Error bounds on the kinetic energy of H₂CLi

H₂CLi is planar (yz), with C–Li in that order along the twofold axis z. It has C–H = 1.11 Å, C–Li = 1.91 Å and ∠HCLi = 128°. Ĥ is the Coulomb Hamiltonian of 7 electrons (4 more are frozen) in 9 orbitals: 3a₁² 1b₂² 4a₁² 1b₁¹ of Hartree–Fock (ROHF) in cc-pVDZ, and the 5 virtual combinations with the largest summed exchange integrals with them. Its rounded integrals define a finite-basis problem, not the continuum one. Energies are in mEh, with totals counted from E(ROHF) = −46.398 Eh. The spin-averaged Fock levels are 3a₁ −776 (57% on C), 1b₂ −451 (53% on C), 4a₁ −332 (76% on C), 1b₁ −39 (89% on C), 2b₂ 893 (52% on H), 5a₁ 1017, 6a₁ 1376, 1a₂ 1377 and 2b₁ 1393. Percentages are uncertified weights of orbitals on sets of like atoms and, below, of vectors in excitations i → a of the ROHF determinant (only the largest are listed).

ψ is the lowest of 1512 ²B₁ states (in C₂v), and A is the kinetic energy, ½Σp² over the 7 active electrons (in Eh). Operators are projected on these states. Enclose ⟨A⟩ in ψ from the means E, a and standard deviations σ, Δ of Ĥ, A in trial states φ: configuration interaction truncated by excitation rank. A sharp floor under the second level may be used. Bounds are rounded outwards. Widths are taken from the printed bounds; other table entries, intermediate steps and diagnostics use unrounded values.

As an exception, ratios quoted in the text come from the printed numbers. Bounds on sin θ are rounded up, and the worst-case cos θ down.

The one-electron matrix of A has the rounded eigenvalues 0.832, 0.845, 0.912, 1.13, 1.813, 1.834, 1.882, 2.343, 2.933. Filling the unrounded ones from either end with 4 up spins and 3 down spins gives A₋ = 6.3 ≤ A ≤ A₊ = 16.15. Shell by shell, ROHF gives 2×1.206 (3a₁) + 2×0.886 (1b₂) + 2×0.994 (4a₁) + 0.915 (1b₁) ≈ 7.09. The determinant's Δ² = 2×0.623² (3a₁ → 5a₁) + 2×0.245² (1b₂ → 2b₂) + 2×0.0918² (4a₁ → 6a₁) + … ≈ 0.960², and its σ² = 375² is 8.6% 1b₂ 4a₁ → 2b₂ 6a₁, 7.8% 1b₂² → 2b₂² and 5.4% 3a₁ 1b₂ → 2b₂ 5a₁. The second ²B₁ level (87% 1b₂ → 2b₂), rounded down, is β = 783. A verified Cholesky factorization of Ĥ − β plus a rank-one term proves that only ψ lies below it (this step needs the whole matrix, and is not timed below).

Write ψ = φ cos θ + χ sin θ, with χ ⊥ φ. Any admixture of levels above β adds to the spread of φ's energy, so (Temple, Eckart) tan θ ≤ σ/(β − E), which for CIS is 364.4/(783 + 4.5): at worst, sin θ = 0.4200 and cos θ = 0.9075. If B ⪰ 0 has mean b in φ, Cauchy–Schwarz gives ⟨B⟩ ≥ ⟨ψ|B|φ⟩²/b ≥ (b cos θ − Δ sin θ)²/b for a positive bracket (Weinhold). Here a = 7.090 and Δ = 0.9618. For B = A − 6.3 the bracket is 0.790×0.9075 − 0.9618×0.4200 = 0.313, so ⟨A⟩ ≥ 6.3 + 0.313²/0.790 ≈ 6.42. For B = 16.15 − A the bracket is 9.060×0.9075 − 0.9618×0.4200 = 7.818, so ⟨A⟩ ≤ 16.15 − 7.818²/9.060 ≈ 9.41.

The same steps for each trial state, with the milliseconds taken to find it, give:
φ | dimension | ms | E | σ | a | Δ | sin θ ≤ | lower | upper
ROHF | 1 | <0.1 | 0.0 | 375 | 7.086 | 0.960 | 0.432 | 6.41 | 9.51
CIS | 12 | 0.6 | −4.5 | 364 | 7.090 | 0.962 | 0.420 | 6.42 | 9.41
CISD | 105 | 2 | −56.5 | 69.9 | 7.153 | 0.986 | 0.0830 | 6.99 | 7.38
CISDT | 447 | 14 | −57.1 | 51.3 | 7.154 | 0.986 | 0.0610 | 7.03 | 7.31
CISDTQ | 1002 | 130 | −57.6 | 5.77 | 7.156 | 0.988 | 0.00686 | 7.142 | 7.170
CISDTQ5 | 1389 | 350 | −57.6 | 2.60 | 7.156 | 0.988 | 0.00309 | 7.149 | 7.162
CISDTQ56 | 1502 | 420 | −57.6 | 0.0438 | 7.15565 | 0.988 | 5.22×10⁻⁵ | 7.15555 | 7.15576

The ROHF value, 7.086053, is first excluded by CISDTQ, and CISDTQ56 proves that correlation in this space raises ⟨A⟩ by 0.06949 to 0.06971 Eh. The width at CISDTQ56 is 0.30% of 0.0696, the distance from ROHF's 7.0861 to the uncertified true 7.1557.

Diagonalization (uncertified) gives E₀ = −57.64 and ⟨A⟩ = 7.155655, and locates the slack. For some of the trial states, the table compares the bound on sin θ that an exact E₀ would allow with the true value, and then shows what the error χ is made of and how much it changes ⟨A⟩:
φ | E − E₀ | Eckart's √((E − E₀)/(β − E₀)) | true sin θ | χ | cosine of χ and (A − a)φ | linear term, sin 2θ ⟨χ, Aφ⟩ | ⟨A⟩ − a
CIS | 53 | 0.26 | 0.15 | 98% doubles | 0.053 | 0.015 | 0.066
CISD | 1.1 | 0.037 | 0.017 | 55% triples | 0.044 | 0.0015 | 0.0025
CISDT | 0.55 | 0.026 | 0.011 | 97% quadruples | 0.061 | 0.0013 | 0.0018
CISDTQ | 0.0052 | 0.0025 | 0.00092 | 84% 5-fold excitations | 0.0086 | 1.6×10⁻⁵ | 2.1×10⁻⁵
CISDTQ5 | 0.00091 | 0.0011 | 0.00035 | 99% 6-fold excitations | 0.0054 | 3.7×10⁻⁶ | 4.6×10⁻⁶

At CISD, the bound on sin θ is 4.9 times the truth: it allows for an error only 841 above E₀, while the root-mean-square excitation is 4170. For CISD, (A − a)φ is 86% singles and χ mainly triples, and taking the two as parallel overstates the linear term 23-fold.

With CISDTQ56's sin θ ≤ 5.22×10⁻⁵, other observables are bounded too:
observable | range | ROHF | a | Δ | lower | upper
dipole moment μ_z, Σqz over all charges q, about the centre of nuclear charge (in D) | [−10, 21.4] | 5.5527 | 5.53990 | 4.08 | 5.53947 | 5.54033
C–Li midpoint density, the density of all electrons halfway between those nuclei (in a₀⁻³) | [0.001, 0.261] | 0.0796 | 0.079064 | 0.0819 | 0.079055 | 0.079073

Varying C–Li, with new orbitals, CISDTQ56 gives:
C–Li | β − E | σ | sin θ ≤ | range | a | Δ | lower | upper
1.70 Å | 843 | 0.0490 | 5.82×10⁻⁵ | [6.2, 16.4] | 7.35934 | 1.04 | 7.35922 | 7.35947
1.91 Å | 841 | 0.0438 | 5.22×10⁻⁵ | [6.3, 16.15] | 7.15565 | 0.988 | 7.15555 | 7.15576
2.20 Å | 837 | 0.0528 | 6.31×10⁻⁵ | [6.1, 16.4] | 6.99803 | 1.07 | 6.99789 | 6.99817
2.60 Å | 833 | 0.0659 | 7.92×10⁻⁵ | [5.8, 16.8] | 6.89686 | 1.22 | 6.89666 | 6.89706
3.10 Å | 830 | 0.0719 | 8.66×10⁻⁵ | [5.5, 17.1] | 6.85374 | 1.32 | 6.85350 | 6.85397

So ⟨A⟩ falls at each step from 1.70 Å to 3.10 Å.